Two-electron density-matrix bounds for the H₆²⁺ prism at 2.5 Å, (4e, 6o)

The 6 protons form a triangular prism, whose edges all have the length 2.5 Å. H is the Coulomb Hamiltonian of 4 electrons in all 6 orbitals of STO-6G, taken as natural orbitals of the lowest ¹A₁. This finite model is defined by its integrals in double precision, and its lower bounds say nothing about the continuum.

Orbitals (C2v labels; main atomic weights):
1 (a₁), 2 (b₂): σ
3 (a₁): mixed; H3/H6 1s 67%, H1/H2/H4/H5 1s 33%
4 (b₁): mixed; H1/H2/H4/H5 1s 100%
5 (a₂): σ*
6 (b₂): σ*; H3/H6 1s 67%, H1/H2/H4/H5 1s 33%

The determinant Φ with occupations |220000⟩ lies at −1.5271 hartree. E is H's lowest singlet eigenvalue, in millihartree (mEh) from there, and −E will be called the correlation energy. How closely does each positivity condition bound E, and what does it forbid?

Energy bounds are rounded outwards (lower ones down, upper ones up). The gaps and percentages that follow come from the printed numbers, and are rounded down where marked ≥.

⟨H⟩ is linear in the one- and two-electron density matrices (the moments), so its minimum under conditions that every state obeys is a lower bound, here certified in interval arithmetic. The minimizing moments are called the optimum. With annihilators a, occupations n = a†a and their total N, ⟨B†B⟩ ≥ 0 for any linear combination B of monomials aa (D), a†a† (Q) or a†a (G). For aaa (T1) or a†aa (T2), the three-electron terms cancel in ⟨B†B + BB†⟩ ≥ 0. The moments are spin-invariant, and obey the sum rules ⟨X(N − 4)⟩ = ⟨XS_z⟩ = 0 for X = 1 or a†a. So the 4 electrons form 3 singlet and 3 triplet pairs, and the 8 holes 10 and 18. The 117 distinct moments fill blocks of these sizes.
operators | A₁ | A₂ | B₁ | B₂
D, Q, spin 0 | 8 | 4 | 4 | 5
D, Q, spin 1 | 2 | 4 | 4 | 5
G, spin 0 | 10 | 8 | 8 | 10
G, spin 1 | 10 | 8 | 8 | 10
T1, spin 1/2 | 18 | 17 | 17 | 18
T1, spin 3/2 | 4 | 6 | 6 | 4
T2, spin 1/2 | 56 | 52 | 52 | 56
T2, spin 3/2 | 22 | 23 | 23 | 22

H couples Φ by V = 189 mEh to a function with occupations |110110⟩ that lies Δ = 528 above it, so those two alone reach about Δ/2 − √(V² + Δ²/4) = −61. Full CI (33 ¹A₁ functions) gives a state Ψ with the leading weights |220000⟩ 0.572, |110110⟩ 0.087, |111001⟩ 0.087, |202000⟩ 0.039, |200200⟩ 0.039, |022000⟩ 0.023 and occupations 1.538, 1.468, 0.302, 0.302, 0.195, 0.195. With such a weight, Φ may lie well above the Hartree–Fock determinant, which would make relative gaps look smaller. Ψ proves E ≤ −289.26 and is numerically exact, so a lower bound's gap to that is its own slack. Among cheaper upper bounds, CISD (15 functions) gives −238 and CISDT (25 functions) gives −248.

In the ladder, Pauli caps each spin orbital at one electron. An eigenvalue is the least value of a condition's mean square over B with coefficients of norm 1, and the last column has those below −10⁻⁵ of the next two conditions, at each optimum.
conditions | E ≥ | gap | gap over −E | seconds | eigenvalues
D | −506 | 216.74 | 75% | 0.03 | Q −0.75, G −1.8
D+Pauli | −506 | 216.74 | 75% | 0.03 | Q −0.75, G −1.8
DQ | −440.5 | 151.24 | 52% | 0.04 | G −0.64, T1 −0.25
DG | −305.86 | 16.60 | 5.7% | 0.06 | T1 −0.017
DQG | −305.86 | 16.60 | 5.7% | 0.07 | T1 −0.017, T2 −0.063
DQG+T1 | −304.84 | 15.58 | 5.4% | 0.1 | T2 −0.052
DQG+T2 | −291.93 | 2.67 | 0.92% | 0.3 | –
DQG+T1+T2 | −291.93 | 2.67 | 0.92% | 0.4 | –

The D+Pauli optimum violates Q, for example on orbitals 1, 2 [σ]. Take B₁ = a†₂↑a†₂↓ and B₂ = a†₁↑a†₁↓.
rounded mean of | Ψ | D+Pauli
B₁†B₁ = (1−n₂↑)(1−n₂↓) = 1 − n₂↑ − n₂↓ + n₂↑n₂↓ | 0.173 | 0.562
B₂†B₂ = (1−n₁↑)(1−n₁↓) = 1 − n₁↑ − n₁↓ + n₁↑n₁↓ | 0.143 | 0.562
B₁†B₂ = a₂↓a₂↑a†₁↑a†₁↓ = a†₁↑a†₁↓a₂↓a₂↑ | 0.087 | −1.314
In the last column the cross term's size exceeds the Cauchy–Schwarz limit √(0.562×0.562) = 0.562. For B = B₁ + B₂, ⟨B†B⟩ = 0.562 + 0.562 − 2×1.314 = −1.504, against 0.490 in Ψ. In all, Q closes 30% of the D+Pauli gap. Imposing this 2×2 block alone gives E ≥ −454.6, or 78% of the gain from Q. All of Q on these 2 orbitals gives E ≥ −449.4, or 86% of that gain.

The DQ optimum violates G, for example on orbitals 1 [σ] and 4 [mixed]. Take B₁ = a†₄↓a₁↓ and B₂ = a†₁↑a₄↑.
rounded mean of | Ψ | DQ
B₁†B₁ = n₁↓(1−n₄↓) = n₁↓ − n₁↓n₄↓ | 0.714 | 0.327
B₂†B₂ = (1−n₁↑)n₄↑ = n₄↑ − n₁↑n₄↑ | 0.096 | 0.000
B₁†B₂ = a†₁↓a₄↓a†₁↑a₄↑ = a†₁↑a†₁↓a₄↓a₄↑ | −0.157 | −0.234
In the last column B₂ has a mean square of about zero, which by Cauchy–Schwarz leaves no room for such a cross term. For B = B₁ + 2B₂, ⟨B†B⟩ = 0.327 + 4×0.000 − 4×0.234 = −0.609, against 0.470 in Ψ. In all, G closes 89% of the DQ gap. Imposing this 2×2 block alone gives E ≥ −439.7, or 0.6% of the gain from G. All of G on these 2 orbitals gives E ≥ −439.0, or 1.1% of that gain.

Q adds next to nothing to DG.

T1 closes 6.1% of the DQG gap. Its eigenvalue −0.017 at that optimum belongs to B = 0.53 a₆↑a₁↓a₁↑ + 0.45 a₃↓a₂↑a₁↑ − 0.44 a₃↑a₂↑a₁↓ − 0.29 a₃↓a₃↑a₂↑ + 0.29 a₄↓a₄↑a₂↑ + …

The DQG optimum violates T2, for example on orbitals 1, 2 [σ]. For B = a†₂↓a₂↑a₁↑ (braces are anticommutators), {B†, B} = n₁↑n₂↑(1−n₂↓) + (1−n₁↑)(1−n₂↑)n₂↓ = n₂↓ + n₁↑n₂↑ − n₁↑n₂↓ − n₂↑n₂↓ has the mean 0.012 in Ψ, but −0.008 in that optimum. In all, T2 closes 84% of the DQG gap. Imposing this inequality alone gains next to nothing. All of T2 on these 2 orbitals gains next to nothing.

The DQG+T1 optimum violates T2, for example on orbitals 1, 2 [σ], 3 [mixed] and 6 [σ*]. Take B₁ = a†₂↓a₆↑a₁↑ and B₂ = a†₆↓a₆↑a₃↑.
rounded mean of | Ψ | DQG+T1
{B₁†, B₁} = n₁↑(1−n₂↓)n₆↑ + (1−n₁↑)n₂↓(1−n₆↑) = n₂↓ − n₁↑n₂↓ + n₁↑n₆↑ − n₂↓n₆↑ | 0.0782 | 0.0488
{B₂†, B₂} = n₃↑n₆↑(1−n₆↓) + (1−n₃↑)(1−n₆↑)n₆↓ | 0.0081 | 0.0070
{B₁†, B₂} = [n₆↑ + (1−n₆↑)]a†₁↑a†₆↓a₃↑a₂↓ = a†₁↑a†₆↓a₃↑a₂↓ | −0.0121 | −0.0228
In the last column the cross term's size exceeds the Cauchy–Schwarz limit √(0.0488×0.0070) = 0.0185. For B = B₁ + 2B₂, ⟨B†B + BB†⟩ = 0.0488 + 4×0.0070 − 4×0.0228 = −0.0144, against 0.0622 in Ψ. In all, T2 closes 83% of the DQG+T1 gap. Imposing this 2×2 block alone gains next to nothing. All of T2 on these 4 orbitals gives E ≥ −304.21, or 4.9% of the gain from T2.

The optima's moments, here and above, are uncertified. In this selection, n with no arrow counts both spins, and S is an orbital's spin.
rounded mean of | Ψ | DQG+T1+T2 | DQG+T1 | DQG | DQ
n₁ | 1.538 | 1.515 | 1.542 | 1.555 | 1.310
n₂ | 1.468 | 1.395 | 1.290 | 1.291 | 0.690
n₃, n₄ | 0.302 | 0.347 | 0.390 | 0.403 | 0.655
n₅, n₆ | 0.195 | 0.198 | 0.194 | 0.174 | 0.345
a†₃↑a†₃↓a₂↓a₂↑ | −0.184 | −0.168 | −0.168 | −0.174 | 0.132
a†₃↑a†₃↓a₁↓a₁↑ | −0.157 | −0.149 | −0.157 | −0.163 | −0.234
a†₅↑a†₅↓a₂↓a₂↑ | −0.119 | −0.110 | −0.093 | −0.087 | −0.066
S₁·S₂ | −0.121 | −0.113 | −0.082 | −0.074 | 0.000
S₃·S₆ | −0.075 | −0.073 | −0.083 | −0.080 | −0.001

So −291.93 ≤ E ≤ −289.26. CISD provably holds at least 238/305.86 ≥ 77.8% of the correlation energy by DQG, and 238/291.93 ≥ 81.5% by DQG+T1+T2.